Gap of a frustration-free condensate with 3 modes

N bosons with annihilators a, b, c have the Hamiltonian H/N, where H = 3B₁†B₁ + B₂†B₂ + B₃†B₃ + B₄†B₄ + 2B₅†B₅ + 2B₆†B₆ and
B₁ = a² − b²
B₂ = ab − ac
B₃ = ab − c²
B₄ = ac − bc
B₅ = b² − c²
B₆ = bc − c²
Bound the least nonzero level Δ as N → ∞.

All bounds are rounded outwards (lower ones down, upper ones up). The percentage width comes from the printed bounds.

H is a sum of positive terms hᵢⱼ, one for each pair of particles. On monomials in the creation operators it acts by differentiation, and is an integer matrix. Two particles: H = [[6,0,0,−6,0,0], [0,2,−1,0,0,−2], [0,−1,2,0,−1,0], [−6,0,0,10,0,−4], [0,0,−1,0,3,−4], [0,−1,0,−4,−2,10]] on a²,ab,ac,b²,bc,c². So a pair term has norm at most 16.341.

Upper bounds. A condensate φ on which every B vanishes has zero energy. Move one boson to an eigenvector of the weighted sum of ∇B∇Bᵀ/|φ|². That state is an eigenstate of H/N up to an error of order 1/√N, so each nonzero eigenvalue x is at least Δ. For example, by amplitudes a:b:c,
1:1:1 has [[14,−12,−2], [−12,25,−13], [−2,−13,15]]/3, x(3x² − 54x + 206) = 0, so Δ ≤ (27 − √111)/3 ≤ 5.4882.

Lower bounds. H² sums products of pair terms that coincide (≥ 0), share one particle (T) or are disjoint (R ≥ 0). If T + tR ≥ κH for n particles and some fixed t, averaging over the n-subsets of N particles gives T + tR(n − 3)/(N − 3) ≥ κH(N − 2)/(n − 2). For large N the left side is at most H², so Δ ≥ κ/(n − 2). For n = 3, κ is the least generalized eigenvalue away from the zero mode. On the class of connected states on which H acts:
a³,a²b,a²c,ab²,abc,ac²,b³,b²c,bc²,c³: H = [[18,0,0,−6,0,0,0,0,0,0], [0,10,−2,0,0,−2,−18,0,0,0], [0,−2,10,0,−1,0,0,−6,0,0], [−18,0,0,14,−1,−4,0,0,−2,0], [0,0,−2,−2,7,−6,0,−2,0,−6], [0,−2,0,−4,−3,14,0,0,−2,0], [0,−6,0,0,0,0,30,0,−4,0], [0,0,−6,0,−1,0,0,16,−4,−12], [0,0,0,−2,0,−2,−12,−4,16,−12], [0,0,0,0,−1,0,0,−4,−4,30]], T = [[216,0,0,−96,6,0,0,0,12,0], [0,130,−32,0,3,−24,−432,12,52,0], [0,−32,58,2,−6,4,36,−58,24,6], [−288,0,2,160,−13,−22,0,0,−28,30], [36,6,−12,−26,48,−58,0,−8,32,−126], [0,−24,4,−22,−29,100,60,14,−42,24], [0,−144,12,0,0,20,600,0,−104,48], [0,12,−58,0,−4,14,0,170,−44,−258], [36,52,24,−28,16,−42,−312,−44,214,−348], [0,0,2,10,−21,8,48,−86,−116,624]], κ = 2.173
So Δ ≥ 2.17.

Lower bounds on Δ as n grows. Knabe's version uses only the n-particle gap ε and the pair term's norm, and the other columns are κ/(n − 2):
n | largest matrix | gap ε of H ≥ | Knabe (ε − 16.341)/(n − 2) | t = 0 | t = 1 | t = 100 | seconds
3 | 10 | 4.353 | none | 2.17 | 2.17 | 2.17 | 0.02
4 | 15 | 8.872 | none | 2.68 | 3.51 | 5.417 | 0.02
5 | 21 | 14.85 | none | 2.81 | 4.24 | 5.459 | 0.02
7 | 36 | 31.32 | 2.9958 | 2.88 | 4.78 | 5.474 | 0.03
10 | 66 | 48.27 | 3.99 | 2.92 | 5.06 | 5.4806 | 0.04
15 | 136 | 75.81 | 4.57 | 2.95 | 5.23 | 5.4838 | 0.1
25 | 351 | 130.7 | 4.97 | 2.97 | 5.34 | 5.4857 | 0.6

So 5.4857 ≤ Δ ≤ 5.4882, a width of 0.046% of the upper bound. A worst state (uncertified) at n = 25, t = 100 has mean composition 34:32:34%, against 33:33:33% (100% in all before rounding) for the best condensate above.